The order of the low levels of LiH₂³⁺ (line with spacings R and 2R, R = 1.25 bohr)

Two electrons move in the continuum around fixed nuclei: H(1), H(2) and Li lie on a line in that order, with spacings R and 2R, where R = 1.25. In atomic units Ĥ = h₁ + h₂ + 1/r₁₂, with h = −∇²/2 − 1/r_H(1) − 1/r_H(2) − 3/r_Li. Energies omit the nuclear repulsion, 1/1.25 + 3/2.5 + 3/3.75 = 2.8. The point group is C∞v, of whose rotations about the z axis only multiples of 45° are used to sort the states. Levels are numbered 1¹Σ⁺, 2¹Σ⁺, … in each sector. How much of their order can be proved?

Bounds are rounded outwards (lower ones down, upper ones up). Gaps come from the printed numbers.

The states of h below −0.81 are counted by the eigenvalues above 1 of its Birman–Schwinger kernel. Expanding that in 1518 Sturmians, with a bound on the rest, shows that eigenvalue number 19 is at most 0.958, so there are only 18: 8×σ + 4×π + δ. Gaussian orbitals |i⟩ approximate those, and 5×σ + 2×π more allow for correlation. Bounds on their residuals prove h ≥ Σ eᵢ|i⟩⟨i| − 0.81(1 − P), where P projects on all 27. These are the main ones used below, with their radius about the centre of charge, their mean inverse distance from each kind of centre (which shows where they sit) and their e:

orbital | √⟨r²⟩ | ⟨1/r_H(1)⟩ | ⟨1/r_H(2)⟩ | ⟨1/r_Li⟩ | e
1σ | 1.36 | 0.27 | 0.40 | 3.00 | −5.169
2σ | 1.76 | 0.79 | 1.18 | 0.46 | −2.426
3σ | 2.07 | 0.78 | 0.65 | 0.63 | −1.829
1π | 1.99 | 0.28 | 0.41 | 0.75 | −1.773
4σ | 2.7 | 0.22 | 0.29 | 0.78 | −1.622
2π | 2.6 | 0.45 | 0.52 | 0.41 | −1.280
5σ | 3.0 | 0.57 | 0.69 | 0.40 | −1.237

Without repulsion a configuration has its bare energy, the sum of its e. A state with an electron outside P is only known to lie above −5.169 − 0.81 = −5.979, a ceiling on every bound from these orbitals. Bazley's projection restores part of the repulsion: by Cauchy–Schwarz, 1/r₁₂ is at least the operator that is (Q r₁₂ Q)⁻¹ on a set Q of configurations and 0 elsewhere, so that replacement lowers every level. Here Q holds all 729 products, and the true Ĥ in the same space gives upper bounds (34 s). Each gap is relative to the level's distance below the one-electron ion at −5.168.

level | leading configuration (uncertified) | its bare energy | lower | upper | gap
1¹Σ⁺ | (1σ)² 96% | −5.169 − 5.169 = −10.338 | −8.765 | −8.605 | 4.7%
1³Σ⁺ | 1σ 2σ 96% | −5.169 − 2.426 = −7.595 | −7.199 | −7.195 | 0.20%
2¹Σ⁺ | 1σ 2σ 94% | −5.169 − 2.426 = −7.595 | −7.190 | −7.183 | 0.35%
2³Σ⁺ | 1σ 3σ 87% | −5.169 − 1.829 = −6.998 | −6.512 | −6.503 | 0.67%
3¹Σ⁺ | 1σ 3σ 79% | −5.169 − 1.829 = −6.998 | −6.468 | −6.444 | 1.9%
1³Π | 1σ 1π 83% | −5.169 − 1.773 = −6.942 | −6.359 | −6.345 | 1.2%
1¹Π | 1σ 1π 74% | −5.169 − 1.773 = −6.942 | −6.334 | −6.314 | 1.7%
3³Σ⁺ | 1σ 4σ 86% | −5.169 − 1.622 = −6.791 | −6.229 | −6.216 | 1.2%
4¹Σ⁺ | 1σ 4σ 70% | −5.169 − 1.622 = −6.791 | −6.182 | −6.153 | 2.9%
2³Π | 1σ 2π 80% | −5.169 − 1.280 = −6.449 | −6.073 | −6.049 | 2.7%
2¹Π | 1σ 2π 69% | −5.169 − 1.280 = −6.449 | −6.056 | −6.022 | 4.0%
4³Σ⁺ | 1σ 5σ 73% | −5.169 − 1.237 = −6.406 | −6.051 | −6.033 | 2.1%
5¹Σ⁺ | 1σ 5σ 59% | −5.169 − 1.237 = −6.406 | −6.039 | −6.015 | 2.8%

The same calculation puts every other level at −5.979 or above, so exactly 5·1 + 2·2 + 4·3 + 2·6 = 33 states lie lower, counting each level's spin and spatial degeneracy. The proved order is 1¹Σ⁺ < 1³Σ⁺ < 2¹Σ⁺ < 2³Σ⁺ < 3¹Σ⁺ < 1³Π < 1¹Π < 3³Σ⁺ < 4¹Σ⁺ < {2³Π, 2¹Π, 4³Σ⁺, 5¹Σ⁺}, with chains of overlapping enclosures in braces. Within braces, 2³Π lies below 5¹Σ⁺.

Separate Temple–Lehmann bounds with correlated Gaussians narrow 1¹Σ⁺ to [−8.6194918, −8.6194761], 1³Σ⁺ to [−7.1957499, −7.1956897] and 2¹Σ⁺ to [−7.18429, −7.18413].

Where one configuration makes up at least half of both a triplet and a singlet of the same symmetry, the best of these enclosures test Hund's rule. The means are those of the pure configuration in each spin:

configuration | levels | ⟨r₁₂⟩ | ⟨1/r₁₂⟩ | singlet − triplet | lower level
1σ 2σ | 1³Σ⁺, 2¹Σ⁺ | 2.66, 2.64 | 0.430, 0.459 | [0.0113997, 0.0116199] | triplet
1σ 3σ | 2³Σ⁺, 3¹Σ⁺ | 2.54, 2.49 | 0.532, 0.627 | [0.035, 0.068] | triplet
1σ 1π | 1³Π, 1¹Π | 1.79, 1.70 | 0.676, 0.778 | [0.011, 0.045] | triplet
1σ 4σ | 3³Σ⁺, 4¹Σ⁺ | 1.90, 1.85 | 0.628, 0.758 | [0.034, 0.076] | triplet
1σ 2π | 2³Π, 2¹Π | 3.11, 3.09 | 0.392, 0.414 | [−0.007, 0.051] | undecided
1σ 5σ | 4³Σ⁺, 5¹Σ⁺ | 3.39, 3.38 | 0.381, 0.401 | [−0.006, 0.036] | undecided